Two equal rooms joined by one door

The hard box 0 < x < 12, 0 < y < 7 has a thin hard wall at x = 6, open for 0 < y < 3. Bound the lowest levels of the continuum −∇².

Bounds, including those on the lowest level's shift, are rounded outwards (lower ones down, upper ones up). Gaps and the shift come from the printed numbers.

Without the wall, the first levels are 193π²/7056 = 0.2700 and 85π²/1764 = 0.475576. With the door shut, the first is 85π²/1764 = 0.475576. At energy E, the mode sin qy with q = mπ/7 has κ = √(q² − E), and with unit value at the wall and zero at both ends, its slope drops there by D = 2κ coth 6κ.

Weinstein's method lowers the levels by relaxing ψ = 0 on the wall to the single condition ∫gψ dy = 0. Take g = 6 on (3, 3.25) and 1 on (3.25, 7), so that G = ∫g sin qy dy = [6 cos(3q) − 5 cos(13q/4) − cos(7q)]/q. At E = 0.426:

m | κ | D | G | G²/D ≤
1 | 0.4739i | −3.084 | 3.956 | −5.074
2 | 0.6162 | 1.234 | −1.706 | 2.359
3 | 1.1776 | 2.355 | −0.8092 | 0.279
4 | 1.6723 | 3.345 | −0.983 | 0.289
5 | 2.147 | 4.294 | 1.669 | 0.649
6 | 2.6125 | 5.225 | 0.585 | 0.066
7 | 3.073 | 6.146 | −0.466 | 0.036
8 | 3.5306 | 7.061 | −1.519 | 0.327
9 | 3.986 | 7.972 | 0.538 | 0.037
10 | 4.4403 | 8.881 | 1.094 | 0.135

The later terms add at most 0.873, for a total of at most −0.024. A negative total means that the constraint removes the one level below E, so λ₁ ≥ 0.426. From above, let ψ solve −∇²ψ = Eψ in each room. Across the door it is piecewise linear, with 0 at the ends and 1 at 1.5 and 1 at 2.5. Its transform is F = [2/3 sin(3q/2) + 2 sin(5q/2) − 2 sin(3q)]/q². At E = 0.44:

m | κ | D | F | F²D ≤
1 | 0.48845i | −4.563 | 1.3293 | −8.062
2 | 0.6047 | 1.2111 | 1.6704 | 3.380
3 | 1.1717 | 2.343 | 0.9484 | 2.108
4 | 1.668 | 3.336 | −0.030 | 0.004
5 | 2.1437 | 4.287 | −0.4494 | 0.866
6 | 2.610 | 5.220 | −0.2211 | 0.256
7 | 3.071 | 6.142 | 0.1351 | 0.113
8 | 3.5286 | 7.057 | 0.178 | 0.224
9 | 3.9844 | 7.969 | −0.032 | 0.009
10 | 4.4387 | 8.877 | −0.160 | 0.228

The later terms add at most 0.635, for a total of at most −0.239. This has the sign of ∫|∇ψ|² − Eψ², so λ₁ ≤ 0.44. With several functions of each kind the sums become matrices, whose negative eigenvalues count the levels. The first row below starts afresh, with a constant g on each piece of wall and a single hat function in each door, and later rows subdivide these, most finely near the wall's tips. Levels that the first row already fixes to within 0.05% are left out.

functions g, ψ | λ₁ | λ₃ | λ₅ | λ₁'s gap/shift | time
1, 1 | 0.404 to 0.449 | 0.851 to 0.977 | 1.147 to 1.195 | 113% | 0.1 s
4, 3 | 0.4334 to 0.4376 | 0.938 to 0.952 | 1.168 to 1.177 | 11% | 0.1 s
8, 7 | 0.43518 to 0.43609 | 0.9433 to 0.9461 | 1.173 to 1.175 | 2.3% | 0.2 s
15, 15 | 0.435588 to 0.435672 | 0.9443 to 0.9447 | 1.173 to 1.174 | 0.21% | 0.2 s

The shift of λ₁ from the shut room is 0.03990 to 0.03999, and the table divides by the first. This shift is also the splitting from the lowest odd state, since that ignores the door.